Order of two Bloch levels at M in a tetragonal lattice with space group P4₂/n

A particle in the infinite continuum has H = −∇² + V, with

V = 0.8 C₁ − 1.5 C₂ − 0.3 C₃
C₁ = sin x sin z + sin y sin z
C₂ = cos x cos y cos z
C₃ = cos 2x cos z − cos 2y cos z

The coordinates are the phases bᵢ·r of the cell's reciprocal basis, so ∇² = ∂x² + ∂y² + 0.75∂z², with energies in units of ħ²b₁²/2m. Reciprocal vectors G = (h, j, l) have integer entries, and |G|² = h² + j² + 0.75l².

At Bloch vector k = (1/2, 1/2, 0), sector A is odd under (x, y, z) → (−y + π, x, −z + π). Sector B is odd under (y + π, −x, z + π). Bound their lowest levels, E_A and E_B, and Δ = E_B − E_A.

Bounds are rounded outwards (lower ones down, upper ones up), and each term in a sum's upper bound is rounded up. Percentages, and bounds on Δ for this V, come from the printed numbers.

Term by term V ≥ −(0.8×2 + 1.5×1 + 0.3×2) = −3.7, and subdividing the cell proves V ≥ v = −1.61.

Sector A has symmetrized waves of kinetic energy 0.5, 1.25, 1.25, …, of which ten are needed.

function | kinetic energy t | mean square
f₁ = sin(x/2 + y/2) − cos(x/2 − y/2) | 0.5 | 1
f₂ = sin(x/2 + y/2) sin z − cos(x/2 − y/2) sin z | 1.25 | 1/2
f₃ = sin(x/2 + y/2) cos z + cos(x/2 − y/2) cos z | 1.25 | 1/2
f₄ = cos(3x/2 + y/2) cos z + sin(x/2 − 3y/2) cos z | 3.25 | 1/2
f₅ = cos(3x/2 + y/2) sin z − sin(x/2 − 3y/2) sin z | 3.25 | 1/2
f₆ = sin(3x/2 − y/2) sin z + cos(x/2 + 3y/2) sin z | 3.25 | 1/2
f₇ = sin(3x/2 − y/2) cos z − cos(x/2 + 3y/2) cos z | 3.25 | 1/2
f₈ = sin(3x/2 + 3y/2) cos z − cos(3x/2 − 3y/2) cos z | 5.25 | 1/2
f₉ = sin(5x/2 + y/2) cos z + cos(x/2 − 5y/2) cos z | 7.25 | 1/2
f₁₀ = cos(5x/2 − y/2) cos z + sin(x/2 + 5y/2) cos z | 7.25 | 1/2

C₁f₁ = −f₂ − (1/2) f₅ − (1/2) f₆
C₂f₁ = −(1/4) f₃ − (1/4) f₄ + (1/4) f₇ + (1/4) f₈
C₃f₁ = −(1/2) f₄ − (1/2) f₇ + (1/2) f₉ − (1/2) f₁₀
Vf₁ = −0.8 f₂ + 0.375 f₃ + 0.525 f₄ − 0.4 f₅ − 0.4 f₆ − 0.225 f₇ − 0.375 f₈ − 0.15 f₉ + 0.15 f₁₀

So f₁ has energy θ = 0.5, and squared couplings (after normalization) w₂ = 0.8²/2 = 0.32, w₃ = 0.375²/2 = 0.0703125, w₄ = 0.525²/2 = 0.1378125, w₅ = 0.4²/2 = 0.08, w₆ = 0.4²/2 = 0.08, w₇ = 0.225²/2 = 0.0253125, w₈ = 0.375²/2 = 0.0703125, w₉ = 0.15²/2 = 0.01125 and w₁₀ = 0.15²/2 = 0.01125. W = V − v is nonnegative with mean 1.61 in f₁, so Cauchy–Schwarz gives W ≥ |Wf₁⟩⟨Wf₁|/⟨f₁, Wf₁⟩ (Aronszajn). This rank-one term lifts the lowest level of −∇² + v from −1.11 to at least E, for any E between that and the next level, −0.36, at which Σ w/(t + v − E) ≤ 1.61²/(E + 1.11) − 1.61. At E = −0.52 the left side is 0.3903125/0.16 + 0.323125/2.16 + 0.0703125/4.16 + 0.0225/6.16 ≤ 2.440 + 0.150 + 0.017 + 0.004 = 2.611 and the right is at least 2.783, so E_A ≥ −0.52. V averages 0 in f₂, so f₁ + u f₂ has energy (0.5 − 0.8 u + 0.625 u²)/(1 + 0.5 u²), and u = 0.76 gives E_A ≤ 0.20.

Sector B starts at t = 0.5, 1.25, 1.25, …, of which nine are needed.

function | t | mean square
g₁ = cos(x/2 + y/2) − sin(x/2 − y/2) | 0.5 | 1
g₂ = cos(x/2 + y/2) cos z + sin(x/2 − y/2) cos z | 1.25 | 1/2
g₃ = sin(3x/2 + y/2) sin z − cos(x/2 − 3y/2) sin z | 3.25 | 1/2
g₄ = sin(3x/2 + y/2) cos z − cos(x/2 − 3y/2) cos z | 3.25 | 1/2
g₅ = cos(3x/2 − y/2) cos z + sin(x/2 + 3y/2) cos z | 3.25 | 1/2
g₆ = cos(3x/2 − y/2) sin z + sin(x/2 + 3y/2) sin z | 3.25 | 1/2
g₇ = cos(3x/2 + 3y/2) cos z − sin(3x/2 − 3y/2) cos z | 5.25 | 1/2
g₈ = cos(5x/2 + y/2) cos z + sin(x/2 − 5y/2) cos z | 7.25 | 1/2
g₉ = sin(5x/2 − y/2) cos z + cos(x/2 + 5y/2) cos z | 7.25 | 1/2

C₁g₁ = (1/2) g₃ + (1/2) g₆
C₂g₁ = (1/4) g₂ − (1/4) g₄ + (1/4) g₅ + (1/4) g₇
C₃g₁ = (1/2) g₄ + (1/2) g₅ + (1/2) g₈ − (1/2) g₉
Vg₁ = −0.375 g₂ + 0.4 g₃ + 0.225 g₄ − 0.525 g₅ + 0.4 g₆ − 0.375 g₇ − 0.15 g₈ + 0.15 g₉

Here θ = 0.5, and w₂ = 0.375²/2 = 0.0703125, w₃ = 0.4²/2 = 0.08, w₄ = 0.225²/2 = 0.0253125, w₅ = 0.525²/2 = 0.1378125, w₆ = 0.4²/2 = 0.08, w₇ = 0.375²/2 = 0.0703125, w₈ = 0.15²/2 = 0.01125 and w₉ = 0.15²/2 = 0.01125. Now W has mean 1.61, and E = −0.4 lies between −1.11 and −0.36. The sum is 0.0703125/0.04 + 0.323125/2.04 + 0.0703125/4.04 + 0.0225/6.04 ≤ 1.758 + 0.159 + 0.018 + 0.004 = 1.939, against 1.61²/0.71 − 1.61 ≥ 2.04, so E_B ≥ −0.4. V averages 0 in g₂, so g₁ + u g₂ has energy (0.5 − 0.375 u + 0.625 u²)/(1 + 0.5 u²), and u = 0.45 gives E_B ≤ 0.42.

So far −0.6 ≤ Δ ≤ 0.94, which leaves the order open. Now let P project on a sector's n functions of least kinetic energy, listed above or not. Ritz's upper bound ignores the rest. Schur's lower bound keeps the couplings to them, but lowers V to −1.61 among them. Aronszajn's lowers W = V + 1.61 ≥ 0 to WP(PWP)⁻¹PW, and also bounds the second level, which Temple's inequality needs.

sector | n | Ritz (upper) | Schur | Aronszajn | Temple | (upper − best lower)/splitting | time
A | 1 | 0.50 | −0.73 | −0.52 | no bound | 412% | 5 ms
A | 3 | 0.15 | −0.07 | −0.03 | −0.86 | 73% | 7 ms
A | 9 | 0.064 | 0.011 | 0.017 | −0.187 | 19% | 5 ms
A | 20 | 0.0338 | 0.0270 | 0.0272 | −0.0151 | 2.7% | 7 ms
A | 44 | 0.02861 | 0.02830 | 0.02830 | 0.02477 | 0.13% | 14 ms
A | 107 | 0.0283396 | 0.0283380 | 0.0283381 | 0.0283055 | 0.00061% | 39 ms
B | 1 | 0.50 | −0.46 | −0.40 | no bound | 364% | 4 ms
B | 3 | 0.42 | 0.16 | 0.19 | −1.31 | 93% | 5 ms
B | 9 | 0.301 | 0.264 | 0.267 | 0.111 | 14% | 6 ms
B | 20 | 0.2819 | 0.2742 | 0.2745 | 0.2221 | 3.0% | 8 ms
B | 44 | 0.27618 | 0.27576 | 0.27577 | 0.27057 | 0.17% | 13 ms
B | 107 | 0.2758188 | 0.2758170 | 0.2758170 | 0.2757729 | 0.00073% | 37 ms

Hence 0.2474774 ≤ Δ ≤ 0.2474807, and A is lower. Among all the levels at this k (uncertified), E_A is shared by bands 1 and 2 and E_B is shared by bands 3 and 4.

First-order perturbation theory gives Δ = 0, missing the splitting. Second order gives 0.5 − 0.3903125/0.75 − 0.323125/2.75 − 0.0703125/4.75 − 0.0225/6.75 ≈ −0.1561 for A, which is provably too low, by about 75% of |Δ|. For B it gives 0.5 − 0.0703125/0.75 − 0.323125/2.75 − 0.0703125/4.75 − 0.0225/6.75 ≈ 0.2706, which is provably too low, by about 2.1% of |Δ|.

By Hellmann–Feynman, ⟨C⟩ is a level's slope in that term's amplitude. Every term has mean 0 in f₁ and g₁. The means in the converged states are uncertified, and the last column is proved.

term | mean in state A | in state B | Δ without the term
C₁ | −0.71 | −0.14 | [−0.000001, 0.000001]
C₂ | 0.11 | 0.20 | [0.323, 0.324]
C₃ | 0.05 | 0.07 | [0.250, 0.251]